The ground state's angular momentum in a quantum disc in a non-uniform field

The Hamiltonian H = (−i∇ − A)² − 6r² acts on the continuum disc r < 1, with ψ = 0 at r = 1. The field is B = −2 + 4r², plus a line of 2/3 flux quanta at the centre, where ψ vanishes, so A_φ = (2/3)/r − r + r³. Which angular factor e^(imφ) has the lowest level E, and what is E?

Bounds are rounded outwards (lower ones down, upper ones up). Gaps come from the printed numbers.

The enclosed flux is Φ = 2/3 − r² + r⁴ quanta, and sector m has the potential (m − Φ)²/r² − 6r². Since 5/12 ≤ Φ ≤ 2/3, any m < 0 or m > 1 has a higher potential everywhere than the nearer of those two, and can't be lowest. Put x = r² and write the radial function as r^|m − 2/3| f(x). For f > 0 obeying the boundary conditions, a sector's lowest level lies within the range of Hf/f (Barta). When its numerator and denominator are expanded in x^j(1 − x)^(n − j), with n the larger degree, Hf/f is a weighted mean of the ratios of their coefficients. Numerical solutions suggest separating the sectors at 8.2.

m = 1: Hf = [−12x f″ − 16f′ + (2 − 17x − 6x² + 3x³)f]/3.
  f = (1 − x)(5 − 2x), f′ = −7 + 4x,
  Hf/f = (122 − 89x + 4x² + 27x³ − 6x⁴)/(15 − 6x).
The ratios are 122/15 ≈ 8.13, 399/54 ≈ 7.39, 469/72 ≈ 6.51, 256/42 ≈ 6.10, 58/9 ≈ 6.44, all below 8.2.

m = 0: Hf = [−12x f″ − 20f′ − (4 + 11x + 6x² − 3x³)f]/3.
  f = (1 − x)(11 − 5x), f′ = −16 + 10x,
  Hf/f = (276 − 101x − 11x² + 63x³ − 15x⁴)/(33 − 15x).
The ratios are 276/33 ≈ 8.36, 1003/117 ≈ 8.57, 1342/153 ≈ 8.77, 842/87 ≈ 9.68, 212/18 ≈ 11.78, all above 8.2.

So the ground state has m = 1. Polynomials fitted to flatten Hf/f about the numerical energies, checked exactly, for it and for m = 0, which lies about 1.35 higher:
degree | E ≥ | E ≤ | m = 0 level ≥ | ≤ | E's gap/splitting | seconds
3 | 7.02 | 7.83 | 8.55 | 8.99 | 0.60 | 0.01
4 | 7.32 | 7.44 | 8.709 | 8.769 | 0.089 | 0.01
6 | 7.39375 | 7.39456 | 8.74808 | 8.74836 | 6.0e-4 | 0.02
8 | 7.3941345 | 7.3941413 | 8.7482179 | 8.7482213 | 5.0e-6 | 0.03

The candidate sectors' lowest levels are about 8.748 (m = 0) and 7.394 (m = 1). The commutator bound H ≥ B − 6r² gives only −4.

The lowest sector as B is scaled, with the flux line fixed:
factor | m | lower | upper
0.3 | 1 | 6.9585 | 6.9586
0.55 | 1 | 7.1019 | 7.1020
0.85 | 1 | 7.2918 | 7.2919
1 | 1 | 7.3941 | 7.3942
1.1 | 1 | 7.4650 | 7.4651